Three polarized electrons on a sphere around a monopole

Three polarized electrons move on a continuous sphere of radius R = 0.5 bohr, pierced evenly by eight flux quanta (all Landau levels, no Zeeman term). In units of R and ħ²/mR², and with kinetic momenta π, H = Σ½πᵢ² + ΣV over three pairs, with V = 0.5/r along the chord r. E is the lowest level with L = 5.

Bounds are rounded outwards (lower ones down, upper ones up). Gaps come from the printed numbers.

Shells l = 4, 5, 6, 7, … have energies 2, 7, 13, 20, … This symmetry first occurs in the configuration (4)³, and has 1, 4, 5, 4, 1, 9, 3, … multiplets at kinetic energies 6, 11, 16, 17, 21, 22, 24, … So r ≤ 2 gives E ≥ 6 + 3 × 0.25 = 6.75.

In Legendre polynomials 1/r = ΣPₖ and r = 4/3 − (4/5)P₁ − (4/21)P₂ − (4/45)P₃ − (4/77)P₄ − … By exchange symmetry and angular momentum J, that state and the first of some other symmetries have these numbers of pairs.
pair | J | ⟨1/r⟩ = ⟨P₀⟩ + ⟨P₁⟩ + … | ⟨r⟩ | L = 5 | L = 4 | L = 6 | L = 7
(4)², antisymmetric | 1 | 1 − 19/25 + 119/275 − 49/275 + 7/143 + … = 228/425 | 3024/1615 | 13/15 | 11/30 | 0 | 0
(4)², antisymmetric | 3 | 1 − 14/25 + 334/3025 + 191/3025 − 73/1573 + … ≈ 0.57654 | 1.7568 | 14/55 | 686/495 | 4/11 | 85/99
(4)², antisymmetric | 5 | 1 − 1/5 − 133/605 + 49/605 + 581/20449 + … ≈ 0.67882 | 1.5269 | 10/13 | 5/18 | 25/13 | 64/117
(4)², antisymmetric | 7 | 1 + 8/25 − 392/3025 − 392/3025 − 784/20449 + … ≈ 1.0171 | 1.1157 | 476/429 | 32/33 | 102/143 | 228/143
For L = 5, first order is 6 + 0.5 × (0.4649 + 0.1468 + 0.5222 + 1.1285), so E ≤ 7.132. Bazley's V ≥ Π(ΠV⁻¹Π)⁻¹Π, with Π projecting on this configuration, puts 1/⟨r⟩ for ⟨1/r⟩, giving 6 + 0.5 × (0.4629 + 0.1449 + 0.5038 + 0.9945) ≈ 7.053. The untouched levels start at 11, so E ≥ 7.053.

Projecting V + c on all products under a kinetic cut leaves the others above cut − 3c. For example 1/(V + 15.9) ≈ 0.0610 − 0.00168P₁ − 0.00155P₂ − 0.00145P₃ − … Against Rayleigh–Ritz there, relative to the Coulomb shift 1.13:
cut | multiplets | c | lower | upper | gap | time
16 | 5 | 2.9 | 7.1194 | 7.1271 | 0.68% | 20 ms
22 | 15 | 4.9 | 7.1227 | 7.1258 | 0.27% | 50 ms
29 | 37 | 7.2 | 7.1239 | 7.1253 | 0.12% | 0.16 s
40 | 75 | 10.9 | 7.12450 | 7.12513 | 0.056% | 0.56 s
55 | 161 | 15.9 | 7.12475 | 7.12507 | 0.028% | 19 s (with set-up for all rows)
At the last cut c = 0 would give 7.12240. Altogether 7.12475 ≤ E ≤ 7.12507. In the trial state's main configurations, the projected (and trial) state has weight 0.999 (0.999) in (4)³, and its pairs average P₁ ≈ −0.208 (−0.208), P₂ ≈ 0.027 (0.027) and P₃ ≈ −0.076 (−0.076).

The same method encloses those other symmetries' lowest levels.
symmetry | first in | first order | lowest level | against E
L = 4 | (4)³ | 6 + 0.5 × (0.1967 + 0.7990 + 0.1886 + 0.9863) ≈ 7.085 | [7.07915, 7.07961] | 0.04514 to 0.04592 below
L = 6 | (4)³ | 6 + 0.5 × (0.2097 + 1.3054 + 0.7255) ≈ 7.120 | [7.11395, 7.11424] | 0.01051 to 0.01112 below
L = 7 | (4)³ | 6 + 0.5 × (0.4950 + 0.3713 + 1.6217) ≈ 7.244 | [7.23466, 7.23528] | 0.10959 to 0.11053 above